Certified bond orders and charges of a C₁₁H₁₁ cation with one square in the Hubbard model

The neutral parent is C₁₁H₁₁, with the SMILES [CH2]C(=C)C1=CC(C(=C)C=C)=C1. Its 11 carbons, numbered in that order, have one π orbital each, and the 11 bonds are 1–2–3, 4–5–6–7–8, 9–10, 2–4, 4–11, 6–11 and 7–9. The Hamiltonian is H = −t Σ hᵢⱼ + U Σ nᵢ↑nᵢ↓, where hᵢⱼ = Σσ (c†ᵢσ cⱼσ + h.c.) hops along a bond. Here t = 1 and U = 1.5, so energies are in units of t.

Consider the lowest state of this finite lattice model with 10 π electrons and total spin S = Sᶻ = 0, or the equal mixture if there are several. We bound its expectation values of 12 local operators X, such as h₉,₁₀, n₉, n₈↑n₈↓ and S₉·S₁₀. A bond's order is ⟨hᵢⱼ⟩/2.

Bounds are rounded outwards (lower ones down, upper ones up, after a tiny safety margin that can shift even round values). Ratios and percentages come from the printed numbers.

The Hückel levels are ±2.368, ±1.798, ±1.307, ±0.672 and 0 (three times), so 10 free electrons leave an open shell, with two in the three orbitals at 0. A Lanczos vector of spin 0 over 213,444 determinants shows that the lowest singlet has ⟨H⟩ ≤ −9.6619, against −9.2888 for the best determinant found, a correlation energy of 0.3731. So that singlet's ⟨X⟩ lies between the least and greatest values over all moments that obey its ceiling on ⟨H⟩, make ⟨A†B⟩ a positive semidefinite matrix, and have ⟨A†Z⟩ = 0 for Z = Σnᵢ − 10 and the total Sᶻ and S⁺. They are also invariant under spin rotations and the four permutations of the atoms that preserve H. A and B run over 1, cᵢσ, nᵢ, nᵢ↑nᵢ↓, cᵢ↑cᵢ↓ and the spins Sᵢ and the families below, together with adjoints, spin-rotated images and i ↔ j.

level | added | moments | ⟨H⟩ ≥ | room under the ceiling | room/correlation energy | seconds for all X
1 | nᵢ↓cᵢ↑ on the 11 atoms | 394 | −10.2965 | 0.6346 | 170% | 3.3
2 | Sᶻᵢcⱼ↑ + S⁻ᵢcⱼ↓ on the 11 bonds | 747 | −9.9405 | 0.2786 | 75% | 11
3 | Sᶻᵢcₖ↑ + S⁻ᵢcₖ↓ on the 13 pairs i, k two bonds apart | 1377 | −9.7759 | 0.1140 | 31% | 39
4 | stationarity conditions, ⟨[H, A†B]⟩ = 0, true of any eigenstate, for A and B of the form cᵢ↑ or nᵢ↓cᵢ↑ | 1482 | −9.7730 | 0.1111 | 30% | 65

Each end of each interval on ⟨X⟩ has its own verified certificate.

X | level 1 | level 2 | level 3 | level 4 | symmetry-averaged trial state
h₁₂ | [0.62, 1.42] | [0.81, 1.40] | [0.946, 1.339] | [1.020, 1.306] | 1.187
h₂₄ | [−0.19, 1.62] | [0.20, 1.44] | [0.462, 1.263] | [0.621, 1.064] | 0.877
h₄₅ | [0.29, 1.36] | [0.54, 1.25] | [0.695, 1.148] | [0.804, 1.060] | 0.946
h₇₉ | [−0.18, 1.65] | [0.16, 1.41] | [0.391, 1.203] | [0.616, 1.002] | 0.785
h₉,₁₀ | [0.54, 2.01] | [1.07, 1.98] | [1.344, 1.918] | [1.455, 1.847] | 1.725
h₉,₁₀ − h₇₉ | [−0.85, 2.11] | [−0.19, 1.76] | [0.222, 1.481] | [0.484, 1.162] | 0.940
n₆ | [0.28, 1.47] | [0.43, 1.26] | [0.551, 1.130] | [0.681, 1.022] | 0.749
n₉ | [0.37, 1.53] | [0.63, 1.35] | [0.758, 1.217] | [0.892, 1.045] | 0.994
n₂↑n₂↓ | [−0.01, 0.55] | [0.02, 0.40] | [0.071, 0.321] | [0.114, 0.258] | 0.191
n₈↑n₈↓ | [−0.01, 0.60] | [−0.01, 0.38] | [0.007, 0.255] | [0.034, 0.206] | 0.088
S₇·S₉ | [−0.64, 0.64] | [−0.35, 0.09] | [−0.227, 0.029] | [−0.207, 0.018] | −0.078
S₉·S₁₀ | [−0.71, 0.71] | [−0.61, −0.15] | [−0.546, −0.250] | [−0.463, −0.272] | −0.421

Level 3 proves that bond 9–10 has a higher order than 7–9. No level proves that atom 6 has a positive π charge, as in the trial state. Subtracting level 4's intervals of h₉,₁₀ and h₇₉ would give [0.453, 1.231], 1.15 times as wide as bounding the difference itself. Stationarity narrows the intervals by 12% for S₇·S₉ up to 67% for n₉.

A worse trial state raises the ceiling. At level 3 the interval for h₇₉ then grows like this:

ceiling raised by | room | interval | width/√room
0 | 0.1140 | [0.391, 1.203] | 2.4
0.1 | 0.2140 | [0.232, 1.336] | 2.4
0.3 | 0.4140 | [0.000, 1.513] | 2.4
2 | 2.1140 | [−1.039, 1.988] | 2.1

From the first row to the third, the width goes as the room to the power 0.48, near the ½ expected if the least energy at fixed ⟨X⟩ is quadratic in ⟨X⟩.